The best shape of cluster for the t–J model on the simple cubic lattice at n = 4/5

Spin-½ electrons move on an infinite three-dimensional lattice, and the operators c are projected so that no site is doubly occupied. The bond vectors, in the lattice basis, are (1,0,0), (0,1,0), (0,0,1). Each site has six bonds.

  H = Σ_bonds [−t T_ij + J(S_i·S_j − (1/4) n_i n_j)],

with T_ij = Σ_σ (c†_iσ c_jσ + h.c.), n_i = n_i↑ + n_i↓ and S_i the spin at i. Here t = 1 and J = 1. There are n = 4/5 electrons per site, and e is the ground-state energy per site.

Which of these clusters of five sites gives the highest lower bound on e? Sites are named by position, so 100 is the site at (1,0,0).
  (a) 000 001 002 011 111
  (b) 000 001 010 101 110
  (c) 001 010 011 012 021
  (d) 000 001 010 011 100

Bounds are rounded outwards (lower ones down, upper ones up), and a tiny safety margin can shift even round values. Gaps come from the printed numbers.

Averaging a ground state over the lattice's symmetries keeps its energy and gives equivalent terms equal means. So if a cluster operator h has the same total coefficient, for each type of term, as one cell of H − μ Σ n_i, then e − 0.8μ = ⟨h⟩, which is at least the lowest level λ of h over all sectors of particle number and Sᶻ. Each bound has its own best μ, and a cluster's means refer to a mixture of the lowest states of h with the right density. A cell has three bonds, so with the sites numbered as listed, equal weights are:
cluster | bonds | shape | weight of a bond | of a site
(a) | 12 23 24 45 | tree | 3/4 | 1/5
(b) | 12 13 24 35 | path | 3/4 | 1/5
(c) | 13 23 34 35 | star | 3/4 | 1/5
(d) | 12 13 15 24 34 | 4-ring, one dangling site | 3/5 | 1/5

Upper bounds come from trial states. Uncorrelated sites, filled at random, have energy −0.48. A Fermi sea with one fixed spin direction on each site in a tripled cell (a net spin of 0.07 per site, densities that differ by up to 0.30 on equivalent sites) gives e ≤ −1.1087. Separate rods holding 2/3 of the bonds, in matrix-product states of bond dimension 120, give e ≤ −1.3375. A gap is the distance from a lower bound to −1.3375, relative to the energy −0.48 + 1.3375 = 0.8575 gained over the uncorrelated sites.

Each bound is at its best μ. N lists the particle numbers in one optimal mixture, with uncertified probabilities.
cluster | equal weights | optimized weights | gap | N | seconds
(a) | −2.5194 | −2.3195 | 115% | 4 | <0.1
(b) | −2.6540 | −2.5704 | 144% | 4 | <0.1
(c) | −2.1646 | −2.1001 | 89% | 4 | <0.1
(d) | −2.2767 | −2.1611 | 96% | 3 (0.39), 4 (0.22), 5 (0.39) | <0.1

Cluster (c) is best either way. More bonds do not settle it: (d) has 5, against 4 in (c). Reweighting helps (a) most, by 0.1999.

The weights of (b), at μ = 0.45, round to
  h = −2.04(T_12 + T_13)/2 − 0.96(T_24 + T_35)/2 + 2.18(S_1·S_2 + S_1·S_3)/2 + 0.82(S_2·S_4 + S_3·S_5)/2 − 0.58(n_1 n_2 + n_1 n_3)/2 − 0.17(n_2 n_4 + n_3 n_5)/2 − 0.17 n_1 − 0.34(n_2 + n_3)/2 + 0.06(n_4 + n_5)/2.
With 0, 1, 2, … electrons the lowest levels are about 0.00, −1.68, −2.69, −2.931, −2.930, −2.61. The proved minimum gives e ≥ −2.9307 + 0.45 × 0.8 = −2.5707. A separate certificate, not shown, has less rounded coefficients, and its own minimum over all particle numbers gives −2.5704.

The weights of (d), at μ = 0.71, round to
  h = −1.36(T_12 + T_13)/2 − 0.37 T_15 − 1.27(T_24 + T_34)/2 + 1.7(S_1·S_2 + S_1·S_3)/2 + 0.77 S_1·S_5 + 0.53(S_2·S_4 + S_3·S_4)/2 − 0.15(n_1 n_2 + n_1 n_3)/2 − 0.35 n_1 n_5 − 0.25(n_2 n_4 + n_3 n_4)/2 + 0.17 n_1 − 0.8(n_2 + n_3)/2 − 0.38 n_4 + 0.3 n_5.
The levels are about 0.00, −1.60, −2.701, −2.729, −2.732, −2.729. The proved minimum gives e ≥ −2.7322 + 0.71 × 0.8 = −2.1642. A separate certificate with less rounded coefficients gives −2.1611.

For (c), at μ = 1.12, h is the sum over rows of the coefficient times the average of the operators.
operators | equal share | mean at equal shares (uncertified) | optimized coefficient, rounded
n_i, total −1.12:
  n_1, n_2, n_4, n_5 | 4/5 | 0.83 | 0
  n_3 | 1/5 | 0.68 | −1.12
The terms that leave no choice add −3(T_13 + T_23 + T_34 + T_35)/4 + 3(S_1·S_3 + S_2·S_3 + S_3·S_4 + S_3·S_5)/4 − 0.75(n_1 n_3 + n_2 n_3 + n_3 n_4 + n_3 n_5)/4.
The levels are about 0.00, −2.16, −2.996, −2.996, −2.996, −2.995. The proved minimum gives e ≥ −2.9964 + 1.12 × 0.8 = −2.1004. A separate certificate with less rounded coefficients gives −2.1001. Equal weights let ⟨n_1⟩ exceed ⟨n_3⟩ by 0.15, and the optimum brings both to about 0.80.

The gap 0.7626 of (c) splits among the terms of H by the difference of their uncertified means:
term | coefficient per site | mean in the bound | in the best trial state | part of the gap
T_ij | −3 | 0.4000 | 0.1528 | 0.742
S_i·S_j | 3 | −0.1500 | −0.1336 | 0.049
n_i n_j | −0.75 | 0.6000 | 0.6378 | −0.028

Two shapes can share H, each adding its own λ. Pairing (c) with (d) gives −2.0884, and pairing it with (a) or (b) gains nothing at this precision.

Result: −2.0884 ≤ e ≤ −1.3375, a gap of 88%. The lower bound comes from pairing (c) with (d), by a separate certificate that is not shown. The best mean-field energy found, −1.1087, is too high by 0.2288 to 0.9797.

With J tripled, the optimized bounds become (a) −4.9353, (b) −5.3666, (c) −4.6501 and (d) −4.9041, so the lead is unchanged.